A particle in a convex heptagon

The vertices are A(3, 0), B(4, 0), C(5, 1), D(6, 4), E(5, 5), F(2, 6) and G(0, 1). Bound the lowest eigenvalue λ of the continuum −∇² with hard walls.

Bounds are rounded outwards (lower ones down, upper ones up), and mean energies are rounded up. Gaps and errors come from the printed bounds.

Each side has a linear function d that vanishes on it, and a point's distance from it is d/|∇d|.

side | function | length | value at (3, 3) | length/distance
AB | d₁ = y | 1 | 3 | 1/3
BC | d₂ = y + 4 − x | √2 | 4 | 1/2
CD | d₃ = y + 14 − 3x | √10 | 8 | 5/4
DE | d₄ = 10 − x − y | √2 | 4 | 1/2
EF | d₅ = 20 − x − 3y | √10 | 8 | 5/4
FG | d₆ = 5x + 2 − 2y | √29 | 11 | 29/11
GA | d₇ = x + 3y − 3 | √10 | 9 | 10/9

The area is S = 23.5, the perimeter P = 18.7004, and the last column adds up to Q = 7.5808. As 17d₃ + 10d₆ + d₇ = 255, the inradius is R ≤ 255/(17√10 + 10√29 + √10) ≤ 2.303. With j = 2.4048255… the first zero of J₀, the classical inequalities for convex regions give:

name | inequality | bound
Hersch | λ ≥ (π/2R)² | 0.4652
Makai | λ ≥ (πP/4S)² | 0.3906
Faber–Krahn | λ ≥ πj²/S | 0.7731
Pólya–Szegő | λ ≤ j²Q/2S | 0.9328
Pólya | λ ≤ (πP/2S)² | 1.563

Next, |∇ψ|² = (1/10)(∂xψ + 3∂yψ)² + (1/10)(3∂xψ − ∂yψ)². The longest chords in these directions are (17/10)×(1, 3) (between F and (3/10, 9/10)) and (25/17)×(3, −1) (between C and (10/17, 42/17)). On a chord t×v, the squared derivative along v costs at least π²/t², so λ ≥ π²(10/289 + 289/6250) ≥ 0.7978.

Barta's bound is the infimum of −∇²φ/φ for a positive φ. With φ = d₂^0.1 d₃^0.9 d₄^0.1 d₅^0.9 d₆^0.9 d₇ that ratio is

0.18/d₂² + 0.9/d₃² + 0.18/d₄² + 0.9/d₅² + 2.61/d₆² − 0.72/(d₂d₃) + 0.36/(d₂d₅) + 1.26/(d₂d₆) − 0.4/(d₂d₇) − 0.36/(d₃d₄) + 27.54/(d₃d₆) − 0.72/(d₄d₅) + 0.54/(d₄d₆) + 0.8/(d₄d₇) − 1.62/(d₅d₆) + 18/(d₅d₇) + 1.8/(d₆d₇).

Exact Bernstein coefficients on 17 triangles show it to be at least 0.628. At (3.3, 2.7), where d = (2.7, 3.4, 6.8, 4, 8.6, 13.1, 8.4), it is 0.6294. This bound is below Faber–Krahn's.

Crouzeix–Raviart elements prove λ₂ ≥ 1.86, so Temple's bound is mean − variance/(1.86 − mean). The trial states are d₁d₂d₃d₄d₅d₆d₇ times a polynomial. The mean energy and variance below belong to the polynomial that is best for Temple, and Rayleigh's upper bound has its own.

degree | terms | mean | variance | Temple | Rayleigh | gap/Rayleigh | time
0 | 1 | 1.248 | 1.43 | no bound | 1.248 | – | 9 ms
1 | 3 | 0.9860 | 0.3601 | 0.5739 | 0.9509 | 40% | 7 ms
2 | 6 | 0.9636 | 0.3413 | 0.5828 | 0.8897 | 34% | 10 ms
4 | 15 | 0.96261 | 0.3001 | 0.6281 | 0.8485 | 26% | 20 ms
6 | 28 | 0.9479 | 0.2574 | 0.6656 | 0.8359 | 20% | 30 ms
8 | 45 | 0.9356 | 0.22765 | 0.6893 | 0.8314 | 17% | 40 ms

Lehmann–Goerisch with 956 quintic finite-element functions gives 0.8278702 ≤ λ ≤ 0.8278709. Measured from the latter, Temple's error at degree 8 is about 39 times Rayleigh's. At A, with 161.6°, ψ grows as r^1.11, but these polynomials as r².